Ising model on the lattice of corner-sharing octahedra, with J₁, J₂ and J₂′

The infinite lattice of corner-sharing octahedra consists of the integer points (x, y, z) with exactly one odd coordinate, with metric R² = x² + y² + z². Each site has a spin σ = ±1, and H = Σ J σᵢσⱼ, counting each pair once, with couplings labelled by symmetry class.

class | R² | example | pairs per site
1 | 2 | (1,0,0) to (0,1,0) | 4
2 | 4 | (0,1,0) to (2,1,0), ends share 2 class-1 neighbours | 2
2′ | 4 | (−1,0,0) to (1,0,0), ends share 4 class-1 neighbours | 1

Bound the ground-state energy per site, E₀, for (J₁, J₂, J₂′) = (3, 1, 1), (6, 4, 3), (12, −6, 13), (3, −2, 2) and (2, 1, −1).

With spatial averages C = ⟨σᵢσⱼ⟩, the energy per site is E = 4J₁C₁ + 2J₂C₂ + J₂′C₂′. An inequality that holds in every state of a small cluster can be averaged over all the cluster's symmetry images. That makes it a linear constraint on these moments in any configuration, periodic or not. Below, a, b, c, … are the values on a cluster's sites, in order, and brackets give the classes of their pairs. Each step adds a constraint that the last optimum violates, and minimizes E again. The steps were picked from a wider search, with the final certificate known.

For (3, 1, 1), E = 12C₁ + 2C₂ + C₂′. Term by term, E ≥ −15 at the moments (C₁, C₂, C₂′) = (−1, −1, −1).
On the equilateral triangle a (1,0,0), b (0,1,0), c (0,0,1) [all pairs in class 1], ⟨(a+b+c)²⟩ = 3 + 6C₁ ≥ 1, as the sum is odd, so L₁ = 1 + 3C₁ ≥ 0. It was −2 at the last optimum; now linear programming gives E ≥ −7 at (−1/3, −1, −1).
On the right triangle a (1,0,0), b (0,1,0), c (2,1,0) [ab, ac in class 1; bc in 2], (a+b+c)² ≥ 1 gives L₂ = 1 + 2C₁ + C₂ ≥ 0. It was −2/3; now E ≥ −17/3 at (−1/3, −1/3, −1).
On (−1,0,0), (1,0,0), (0,1,0) [ac, bc in 1; ab in 2′], (a+b+c)² ≥ 1 gives L₃ = 1 + 2C₁ + C₂′ ≥ 0. It was −2/3; now E ≥ −5 at (−1/3, −1/3, −1/3).
On a (0,−1,0), b (−1,0,0), c (1,0,0), d (0,1,0), e (0,0,1) [ab, ac, ae, bd, be, cd, ce, de in 1; ad, bc in 2′], ⟨(a+b+c+d+e)²⟩ = 5 + 16C₁ + 4C₂′ ≥ 1, so L₄ = 1 + 4C₁ + C₂′ ≥ 0. It was −2/3; now E ≥ −13/3 at (−1/3, −1/3, 1/3).
The certificate is E + 13/3 = (4/3)L₁ + 2L₂ + L₄, in which no term is negative. From above, a search of periodic cells suggests σ = −1 only at (0,1,0), (1,2,0), (0,0,1), (1,2,2), (0,3,2), (0,0,3), with periods (2,0,2), (2,0,−2), (0,4,0) (12-site cell). Per cell 32 of 48, 16 of 24 and 4 of 12 pairs are antiparallel, which matches the optimum, so E₀ = −13/3.
Relative to the ordering energy (a uniformly random configuration’s energy minus this one’s), 13/3, the gap went 246%, 62%, 31%, 15%, 0, and dropping one constraint reopens it to 15% (L₁), 31% (L₂) or 15% (L₄). For general couplings the multipliers are (4J₁ − 4J₂ − 4J₂′)/3 on L₁, 2J₂ on L₂ and J₂′ on L₄. Varying J₂ alone, the proof holds for 0 ≤ J₂ ≤ 2. Below 0 the structure is beaten by σ = −1 only at (0,1,0), (0,0,1), (0,1,2), with periods (2,0,0), (0,2,0), (0,0,4) (6-site cell), with moments (−1/3, 1, 1/3). Above 2 it is beaten by σ = −1 only where x + y + z ≡ 1 mod 4 (6-site cell), with moments (0, −1, −1).

For (6, 4, 3), E = 24C₁ + 8C₂ + 3C₂′. With L₁ to L₄, E ≥ −11 at (0, −1, −1).
The certificate is E + 11 = 6L₂ + 3L₄ + 2(1 + C₂). Take σ = −1 only where x + y + z ≡ 1 mod 4 (6-site cell). Per cell 12 of 24, 12 of 12 and 6 of 6 pairs are antiparallel, which matches the optimum, so E₀ = −11.
Relative to the ordering energy, 11, dropping one constraint reopens the gap to 36% (L₂) or 6.1% (L₄). The simpler choice of σ = +1 only where z ≡ 1 mod 2 (3-site cell) has moments (−1/3, 1, 1), so the certificate's nonzero terms are L₂ = 4/3, L₄ = 2/3 and 1 + C₂ = 2, and it lies 6·(4/3) + 3·(2/3) + 2·2 = 14 above the lower bound.

For (12, −6, 13), E = 48C₁ − 12C₂ + 13C₂′. With L₁ to L₄, E ≥ −25 at (0, 1, −1).
The certificate is E + 25 = 12L₄ + 12(1 − C₂) + (1 + C₂′). Take σ = −1 only at (1,0,0), (0,1,0), (2,1,0), (1,2,0), (0,0,1), (2,0,1), (0,2,1), (2,2,1), (1,0,2), (0,1,2), (2,1,2), (1,2,2), with periods (4,0,0), (0,4,0), (0,0,4) (24-site cell). Per cell 48 of 96, 0 of 48 and 24 of 24 pairs are antiparallel, which matches the optimum, so E₀ = −25.
Relative to the ordering energy, 25, dropping one constraint reopens the gap to 29% (L₄). As C₁ = (1/4)L₄ − (1/4)(1 + C₂′), any configuration within ε of E₀ has −(1/4)ε ≤ C₁ ≤ (1/48)ε.

For (3, −2, 2), E = 12C₁ − 4C₂ + 2C₂′. With L₁ to L₄, E ≥ −22/3 at (−1/3, 1, 1/3).
The certificate is E + 22/3 = (4/3)L₁ + 2L₄ + 4(1 − C₂). Take σ = −1 only at (0,1,0), (0,0,1), (0,1,2), with periods (2,0,0), (0,2,0), (0,0,4) (6-site cell). Per cell 16 of 24, 0 of 12 and 2 of 6 pairs are antiparallel, which matches the optimum, so E₀ = −22/3.
Relative to the ordering energy, 22/3, dropping one constraint reopens the gap to 9.1% (L₁) or 18% (L₄). For general couplings the multipliers are (4J₁ − 4J₂′)/3 on L₁, J₂′ on L₄ and −2J₂ on (1 − C₂). Varying J₂′ alone, the proof holds for 0 ≤ J₂′ ≤ 3. Below 0 the structure is beaten by σ = +1 only where z ≡ 1 mod 2 (3-site cell), with moments (−1/3, 1, 1). Above 3 it is beaten by σ = −1 only at (1,0,0), (0,1,0), (2,1,0), (1,2,0), (0,0,1), (2,0,1), (0,2,1), (2,2,1), (1,0,2), (0,1,2), (2,1,2), (1,2,2), with periods (4,0,0), (0,4,0), (0,0,4) (24-site cell), with moments (0, 1, −1).

For (2, 1, −1), E = 8C₁ + 2C₂ − C₂′. With L₁ to L₄, E ≥ −13/3 at (−1/3, −1/3, 1).
The certificate is E + 13/3 = (4/3)L₁ + 2L₂ + (1 − C₂′). Take σ = −1 only at (0,1,0), (1,2,0), (0,3,0), (0,0,1), (1,2,2), (0,0,3), with periods (2,0,2), (2,0,−2), (0,4,0) (12-site cell). Per cell 32 of 48, 16 of 24 and 0 of 12 pairs are antiparallel, which matches the optimum, so E₀ = −13/3.
Relative to the ordering energy, 13/3, dropping one constraint reopens the gap to 15% (L₁) or 31% (L₂). The simpler choice of σ = +1 only where z ≡ 1 mod 2 (3-site cell) has moments (−1/3, 1, 1), so the certificate's nonzero term is L₂ = 4/3, and it lies 2·(4/3) = 8/3 above the lower bound.

The searches whose results were kept took 0.6 s.